Grand potential of free fermions on the edge-decorated cubic lattice with two types of bond at T = 1

The infinite edge-decorated cubic lattice has sites A, B, C and D in each cell (r₁,r₂,r₃). With a bare letter meaning cell 0, the bonds of type 1 are the translates of A–C, A–C(0,0,−1), B–C, B–C(−1,0,0) and C–D; those of type 2 are the translates of C–D(0,−1,0). Spinless fermions hop with the one-particle matrix h, whose elements are −2 on type 1 and −1 on type 2, with site energies 0 on A, B, D and 2 on C measured from the chemical potential. With Boltzmann's constant 1, bound W = 1/4 − T ln 2 − Ω, where Ω is the grand potential per site.

Bounds are rounded outwards (lower ones down, upper ones up), and the gaps between them come from the printed numbers.

Over h's eigenvalues ε, Ω = ⟨ε⟩/2 − T⟨ln 2cosh(ε/2T)⟩. So W is the mean of g(x) = ln cosh((1/2)√x) over the spectrum of x = h². As a sum of T ln(1 + x/ν²) over Matsubara frequencies ν, g has derivatives of alternating sign. The absolute entries of h map the site weights (1, 1, 2, 1) to (8, 8, 15, 6), at most 8 times as much, so x ≤ 64.

Summing the squares in a row of hᵏ gives the diagonal of h²ᵏ.
At A and B, h²: 2×2² = 8; h⁴: 8² + 10×4² + 2×2² = 232; h⁶: 2×58² + 16² + 14×8² + 6×4² = 7976; h⁸: 232² + 2×216² + 6×132² + 2×120² + 2×66² + 8×32² + 26×16² + 20×8² + 2×4² = 305352.
At C, h²: 6×2² + 1² = 25; h⁴: 25² + 9×4² + 3×2² = 781; h⁶: 92² + 4×58² + 52² + 29² + 4×16² + 18×8² + 13×4² + 2² = 27853; h⁸: 781² + 8×216² + 192² + 3×108² + 20×32² + 25×16² + 8² + 2×4² = 1082041.
At D, h²: 2² + 1² = 5; h⁴: 5² + 5×4² + 7×2² = 133; h⁶: 52² + 29² + 10² + 8×8² + 11×4² + 2² = 4337; h⁸: 192² + 133² + 4×120² + 108² + 4×66² + 2×60² + 4×32² + 4×20² + 17×16² + 25×8² + 6×4² = 160185.

For k = 0, 1, …, the moments mₖ = ⟨xᵏ⟩ begin 1, 23/2, 689/2, 24071/2, 926465/2, 38041943/2, 1635254129/2, 72731004551/2. The means of (64 − x)xᵏ begin 105/2, 783/2, 20025/2, 614079/2, 21251817/2, 799430223/2.

A Gauss, Radau or Lobatto rule replaces the spectrum by a few weighted nodes with the same moments up to order K, fixing none, one or both ends of x's range as nodes. The others are the roots of a polynomial that is orthogonal under the weight which vanishes at those ends. The rule integrates a Hermite interpolant of g, whose remainder has one sign, so rules with a node at 0 give lower bounds and the others upper bounds.
K = 1: Lobatto gives (105/128) g(0) + (23/128) g(64), so W ≥ 0.594.
   Gauss gives g(23/2), so W ≤ 1.036.
K = 2: Radau gives (849/1378) g(0) + (529/1378) g(689/23), so W ≥ 0.786.
   Radau gives 0.9285 g(261/35) + (283/3958) g(64) ≈ 0.6828 + 0.2365, so W ≤ 0.920.
K = 3: Lobatto gives 0.5811 g(0) + 0.39839 g(2225/87) + (137/6686) g(64) ≈ 0 + 0.7337 + 0.0678, so W ≥ 0.801.
   Gauss, from the roots of 283x² − 10765x + 26304, gives 0.72932 g(2.6246) + 0.2707 g(35.41) ≈ 0.2169 + 0.6185, so W ≤ 0.836.
K = 4: Radau, from the roots of 137x² − 8201x + 102294, gives 0.5394 g(0) + 0.3239 g(17.72) + 0.1367 g(42.14) ≈ 0 + 0.462 + 0.349, so W ≥ 0.811.
   Radau, from the roots of 431x² − 14120x + 23097, gives 0.6782 g(1.727) + 0.3114 g(31.03) + 0.01039 g(64) ≈ 0.137 + 0.653 + 0.034, so W ≤ 0.824.
K = 5: Lobatto, from the roots of 30796x² − 1675633x + 18701627, gives 0.52984 g(0) + 0.294926 g(15.6790) + 0.17172 g(38.732) + 0.0035148 g(64) ≈ 0 + 0.3850 + 0.4157 + 0.0116, so W ≥ 0.8123.
   Gauss, from the roots of 73572x³ − 4950131x² + 75703889x − 50750400, gives 0.59943 g(0.70229) + 0.30076 g(22.064) + 0.099806 g(44.516) ≈ 0.0512 + 0.5006 + 0.2639, so W ≤ 0.8157.

Gaps are relative to the last row's midpoint, W ≈ 0.813, and some odd K are skipped.
K | W ≥ | W ≤ | gap/W
6 | 0.8131 | 0.8145 | 0.17%
7 | 0.81329 | 0.81368 | 0.048%
8 | 0.81339 | 0.81356 | 0.021%
10 | 0.813428 | 0.813450 | 0.0027%
12 | 0.8134329 | 0.8134362 | 0.00041%
14 | 0.81343370 | 0.81343420 | 6.2×10⁻⁵%
These rules and 14 exact moments took 0.5 s. The high-temperature series begins 23/16 − 689/384 + 24071/5760 − 3149981/258048 ≈ −8.385, with growing terms. Over a range of T, K = 8 gives:
T | W ≥ | W ≤
4 | 0.334802 | 0.334803
2 | 0.571947 | 0.571949
1 | 0.81339 | 0.81356
1/2 | 0.9742 | 0.9778
1/4 | 1.059 | 1.077

The derivatives of ½√x tanh(√x/2T) and of √x alternate too. At K = 14, the first gives the energy −0.8632696 ≤ ⟨H − μN⟩ ≤ −0.8632640 per site, hence for the entropy s = (⟨H − μN⟩ − Ω)/T, 0.3933112 ≤ s ≤ 0.3933174. The second gives −0.926 ≤ Ω ≤ −0.896 at T = 0.